Certified correlations of a spin-½ Heisenberg strip with five sites, one triangle and one square per cell

Each cell n ∈ ℤ has spins aₙ, bₙ, cₙ, dₙ and fₙ of length ½ (ħ = 1), and

H = Σₙ [aₙ·bₙ + aₙ·cₙ + bₙ·cₙ + bₙ·dₙ + cₙ·fₙ + cₙ·aₙ₊₁ + dₙ·fₙ].

Bound the mean of O = bₙ·dₙ, averaged over n, in every ground state, and then other correlations.

Bounds, including those on probabilities, are rounded outwards (lower ones down, upper ones up). Widths and probabilities come from the printed bounds.

The spectrum of O runs from −0.75 to 0.25. A matrix-product state of bond dimension χ = 48 has energy at most U = −2.3531 per cell. A ground state of H is a trial state for H + tΣₙO, so if that operator's energy is at least L(t), then t⟨O⟩ ≥ L(t) − U.

For t = 1, that operator is the sum of the translates of

K = a₁·b₁ + a₁·c₁ + b₁·c₁ + 2 b₁·d₁ + c₁·f₁ + c₁·a₂ + d₁·f₁.

The sectors of K begin at −2.862 for total spin 0, −2.932 for 1, −1.088 for 2 and 2 for 3. So ⟨O⟩ ≥ (−2.932 + 2.3531)/1 ≥ −0.579.

For t = −0.5, take

K = 0.75 a₁·b₁ + 0.25 a₂·b₂ + a₁·c₁ + b₁·c₁ + 0.5 b₁·d₁ + c₁·f₁ + c₁·a₂ + d₁·f₁.

The sectors of K begin at −2.2374 for total spin ½, −2.006 for 3/2, −0.952 for 5/2 and 1.625 for 7/2. So ⟨O⟩ ≤ (−2.238 + 2.3531)/(−0.5) ≤ −0.230.

Averaged over translations, any state's density matrix on the consecutive sites a₁, b₁, c₁, d₁, f₁, a₂, b₂, c₂, d₂, f₂, a₃ (written a₁…a₃) has equal marginals on its first and last six spins. Minimizing the energy over all such matrices, at round values of t picked with hindsight from the optimization below, gives:

t | L(t) | ⟨O⟩
−1 | −2.105 | ≤ −0.248
−0.5 | −2.206 | ≤ −0.294
−0.2 | −2.2969 | ≤ −0.281
0.2 | −2.4517 | ≥ −0.493
0.5 | −2.592 | ≥ −0.478
1 | −2.911 | ≥ −0.558

With t optimized for each side, and shown rounded, the interval closes as follows. Each row rests on separate certificates, which are not printed. Widths are fractions of the operator's spectral range.

best cluster tried of each length, by L(0) | L(0) | best t (lower, upper) | ⟨O⟩ | width | time
a₁…a₂ | −2.484 | 0.67, −1.067 | −0.535 to 0.013 | 55% | 0.04 s
a₁…b₂ | −2.404 | 0.67, −0.624 | −0.535 to −0.243 | 29% | 0.06 s
f₁…b₃ | −2.392 | 0.557, −0.548 | −0.530 to −0.250 | 28% | 0.09 s
a₁…d₂ | −2.388 | 0.485, −0.522 | −0.524 to −0.256 | 27% | 0.2 s
a₁…f₂ | −2.387 | 0.58, −0.52 | −0.502 to −0.256 | 25% | 0.4 s
a₁…a₃ | −2.370 | 0.385, −0.369 | −0.474 to −0.298 | 18% | 4 s

Without any U, a₁…a₃ allows −0.75 to 0.25; with U = −1.342 (χ = 1), −0.75 to 0.25; with U = −1.975 (χ = 2), −0.75 to 0.062; with U = −2.321 (χ = 4), −0.540 to −0.234; with U = −2.3451 (χ = 8), −0.493 to −0.279.

The same method bounds other means. The last two columns, from the density matrix that gives L(0) and from the trial state, are uncertified.

operator | spectral range | proved on a₁…a₃ | width | at L(0) | trial state
aₙ·bₙ | 1 | −0.456 to −0.263 | 19% | −0.372 | −0.329
aₙ·cₙ | 1 | −0.061 to 0.137 | 20% | 0.054 | 0.033
bₙ·cₙ | 1 | −0.364 to −0.176 | 19% | −0.270 | −0.282
bₙ·dₙ | 1 | −0.474 to −0.298 | 18% | −0.387 | −0.408
cₙ·fₙ | 1 | −0.463 to −0.272 | 19% | −0.369 | −0.380
cₙ·aₙ₊₁ | 1 | −0.561 to −0.400 | 16% | −0.488 | −0.467
dₙ·fₙ | 1 | −0.611 to −0.454 | 16% | −0.538 | −0.521
cₙ·dₙ | 1 | 0.160 to 0.236 | 7.6% | 0.206 | 0.206
fₙ·aₙ₊₁ | 1 | 0.135 to 0.224 | 8.9% | 0.188 | 0.188

These averages over n have consequences, such as the following. The spins aₙ and bₙ are entangled for at least some n, as −0.263 < −0.25, the limit for separable states, and form a singlet with mean probability 51.3 to 70.6%. The spins bₙ and dₙ are entangled for at least some n, as −0.298 < −0.25, and form a singlet with mean probability 54.8 to 72.4%. The spins cₙ and fₙ are entangled for at least some n, as −0.272 < −0.25, and form a singlet with mean probability 52.2 to 71.3%. The spins cₙ and aₙ₊₁ are entangled for at least some n, as −0.4 < −0.25, and form a singlet with mean probability 65.0 to 81.1%. The sign of ⟨aₙ·cₙ⟩ stays open.